Classical Heisenberg spins on the Shastry–Sutherland lattice, with J₁, J₂, J₃, J₅ and J₆

The infinite Shastry–Sutherland lattice has sites (1,−2), (−2,−1), (2,1), (−1,2), repeated with periods (6,0) and (0,6), with metric R² = x² + y². Each site has a classical unit vector S in three dimensions, and H = Σ J Sᵢ·Sⱼ, counting each pair once, with couplings labelled by symmetry class.

class | R² | example | pairs per site
1 | 8 | (4,−1) to (2,1) | 1/2
2 | 10 | (2,1) to (−1,2) | 2
3 | 20 | (−2,−1) to (2,1) | 1
5 | 34 | (1,−2) to (−4,1) | 2
6 | 36 | (−4,1) to (2,1) | 2

Bound the ground-state energy per site, E₀, for (J₁, J₂, J₃, J₅, J₆) = (−6, −4, 2, 1, 1), (4, −1, 4, −1, 2), (5, 1, 1, 1, 2) and (−5, 3, −1, 1, 1).

Decimal bounds are rounded outwards (lower ones down, upper ones up). The field that saturates the spins is rounded up, and gaps come from the printed bounds.

The Luttinger–Tisza method relaxes |S| = 1 on every site to ⟨|S|²⟩ = 1 on average. The energy is then a quadratic form in Fourier modes, so E₀ ≥ min λ(k), where λ is the lowest eigenvalue of Λ = ½ Σ J e^(ik·r), summed over the separations r from one sublattice to another. Here k·r = ux + vy, and the sublattices are those of (2,1), (1,−2), (−1,2) and (−2,−1). The nonzero upper entries are
Λ₁₁ = Λ₂₂ = Λ₃₃ = Λ₄₄ = J₆(cos 6u + cos 6v)
Λ₁₂ = Λ₃₄ = (1/2)J₂(e^(i(−u+3v)) + e^(i(−u−3v))) + (1/2)J₅(e^(i(5u+3v)) + e^(i(5u−3v)))
Λ₁₃ = Λ₂₄ = (1/2)J₂(e^(i(3u+v)) + e^(i(−3u+v))) + (1/2)J₅(e^(i(3u−5v)) + e^(i(−3u−5v)))
Λ₁₄ = (1/2)J₁ e^(i(2u−2v)) + (1/2)J₃(e^(i(2u+4v)) + e^(i(−4u−2v)))
Λ₂₃ = (1/2)J₁ e^(i(−2u−2v)) + (1/2)J₃(e^(i(4u−2v)) + e^(i(−2u+4v)))

Symmetric points of the zone, with some exact eigenvalues, are:
k₁ = (0°, 0°): (J₁ − 4J₂ + 2J₃ − 4J₅ + 4J₆)/2, (4J₆ − J₁ − 2J₃)/2 (×2), (J₁ + 4J₂ + 2J₃ + 4J₅ + 4J₆)/2
k₂ = (30°, 0°)
k₃ = (30°, 30°): (J₁ − 2J₃ − 4J₆)/2 (×2), (2J₃ − J₁ − 4J₆)/2 (×2)

For (−6, −4, 2, 1, 1), in terms of each class's mean C = ⟨Sᵢ·Sⱼ⟩, the energy per site is E = −3C₁ − 8C₂ + 2C₃ + 2C₅ + 2C₆ ≥ −17. A squared sum of the spins a, b, c, … of a cluster is never negative, and averaging it over the cluster's symmetry images constrains these means. Brackets give the classes of its pairs. Elaborate squares can do better than simple ones, but are listed only where they match the best bound from λ.
On the 4-site cluster a (−4,1), b (2,1), c (−1,2), d (1,4) [cd in class 1; ac, bc, bd in 2; ad in 5; ab in 6], L₁ = ⟨|a + b − 2c + d|²⟩ = 7 − 4C₁ − 6C₂ + 2C₅ + 2C₆ ≥ 0.
On the square a (1,−2), b (−2,−1), c (2,1), d (−1,2) [ab, ac, bd, cd in 2; ad, bc in 3], ⟨|b + c − a − d|²⟩ = 4 − 8C₂ + 4C₃, so L₂ = 1 − 2C₂ + C₃ ≥ 0.
On the sites of L₁, ⟨|a + b − c + d|²⟩ = 4 − 2C₁ − 2C₂ + 2C₅ + 2C₆, so L₃ = 2 − C₁ − C₂ + C₅ + C₆ ≥ 0. So E + 15/2 = (1/2)L₁ + 2L₂ + L₃ ≥ 0.
In floating point, λ = −5, −5.8310, −7 at the symmetric points. The least found is −7.1886, at k = (21.9°, 21.9°). A grid of N steps along each reciprocal period misses at most B(2π/N)²/8, where B sums bounds on Λ's second derivatives in those phases. With B = 71/9, the grids N = 8, 64, 8192 (refined only where needed, in interval arithmetic) have the least λ = −7.1853, −7.1878, −7.18857, and so prove E₀ ≥ −7.80, −7.1974, −7.1886. The eigenvector there would need |S|² = (1.63, 0.37, 0.37, 1.63) on the sublattices.
Coplanar spins at azimuth k·r + φ on the site at r (one φ for each sublattice), with k = (30°, 30°), φ = (0°, 180°, −60°, 0°), all at polar angle 90° (as whenever none is given), have C = (1, 0, −1, 0, −1) and E = −7. Noncoplanar spins, optimized in the 32-site cell with periods (6,6), (24,−24) (directions not listed), have C = (0.91095, 0.16259, −0.67305, −0.04842, −0.81826) and E ≤ −7.1130. So −7.1886 ≤ E₀ ≤ −7.1130. Relative to the size of the upper bound, the gaps were 139% (bonds), 5.4% (squares) and 1.1% (Luttinger–Tisza). The lower bound used only ⟨|S|²⟩ = 1, so it holds for every mode. The uniform mode has eigenvalue −5, so at magnetization M, E ≥ −7.1886 + 2.1886M², and a field h ≥ 4.38, which adds −hM, saturates the spins.

For (4, −1, 4, −1, 2), E = 2C₁ − 2C₂ + 4C₃ − 2C₅ + 4C₆ ≥ −14.
On (1,−2), (−1,2), (1,4) [bc in 1; ab in 3; ac in 6], L₄ = ⟨|a + b + c|²⟩ = 3 + 2C₁ + 2C₃ + 2C₆ ≥ 0.
On a (1,−2), b (−4,1), c (2,1), d (−1,2), e (1,4) [de in 1; ac, bd, cd, ce in 2; ad in 3; ab, be in 5; ae, bc in 6], ⟨|2a − b − c + d + e|²⟩ = 8 + 2C₁ − 10C₂ + 4C₃ − 6C₅ + 6C₆, so L₅ = 4 + C₁ − 5C₂ + 2C₃ − 3C₅ + 3C₆ ≥ 0.
On the sites of L₂, ⟨|a + b + c + d|²⟩ = 4 + 8C₂ + 4C₃, so L₆ = 1 + 2C₂ + C₃ ≥ 0.
On the sites of L₄, ⟨|2a + b + c|²⟩ = 6 + 2C₁ + 4C₃ + 4C₆, so L₇ = 3 + C₁ + 2C₃ + 2C₆ ≥ 0. So E + 19/3 = (1/3)L₄ + (2/3)L₅ + (2/3)L₆ + (2/3)L₇ ≥ 0.
Here λ = −2, −2, −6 at the symmetric points. The least found is −6.0133, at k = (26.7°, 26.7°). With B = 82/9, the grids N = 8, 64, 8192 have the least λ = −6, −6.0123, −6.01326, and so prove E₀ ≥ −6.71, −6.024, −6.0133. The eigenvector there would need |S|² = (0.10, 1.90, 1.90, 0.10) on the sublattices.
Coplanar spins with k = (30°, 30°), φ = (0°, 180°, −60°, 0°) have C = (1, 0, −1, 0, −1) and E = −6. So −6.0133 ≤ E₀ ≤ −6. The gaps were 133% (bonds), 5.6% (squares) and 0.22% (Luttinger–Tisza).

For (5, 1, 1, 1, 2), E = (5/2)C₁ + 2C₂ + C₃ + 2C₅ + 4C₆ ≥ −23/2.
On the sites of L₄, ⟨|a + b + 2c|²⟩ = 6 + 4C₁ + 2C₃ + 4C₆, so L₈ = 3 + 2C₁ + C₃ + 2C₆ ≥ 0.
On a (1,−2), b (−4,1), c (2,1), d (1,4) [ac, cd in 2; ab, bd in 5; ad, bc in 6], ⟨|a + b + c + d|²⟩ = 4 + 4C₂ + 4C₅ + 4C₆, so L₉ = 1 + C₂ + C₅ + C₆ ≥ 0. So E + 11/2 = L₈ + 2L₉ + (1/2)(1 + C₁) ≥ 0.
Here λ = 1/2, −5/2, −11/2 at the symmetric points. The least found is −11/2, at k₃.
Coplanar spins with k = (30°, 30°), φ = (0°, 0°, −60°, 180°) have C = (−1, 0, 1, 0, −1) and E = −11/2. So E₀ = −11/2. The gaps were 109% (bonds) and 0 (squares).

For (−5, 3, −1, 1, 1), E = −(5/2)C₁ + 6C₂ − C₃ + 2C₅ + 2C₆ ≥ −27/2. Better, E + 19/2 = 2L₉ + (5/2)(1 − C₁) + 4(1 + C₂) + (1 − C₃) ≥ 0.
Here λ = −19/2, −3.2016, −7/2 at the symmetric points. The least found is −19/2, at k₁.
Collinear spins with k = (0°, 0°), φ = (0°, 180°, 180°, 0°) have C = (1, −1, 1, −1, 1) and E = −19/2. So E₀ = −19/2. The gaps were 42% (bonds) and 0 (squares).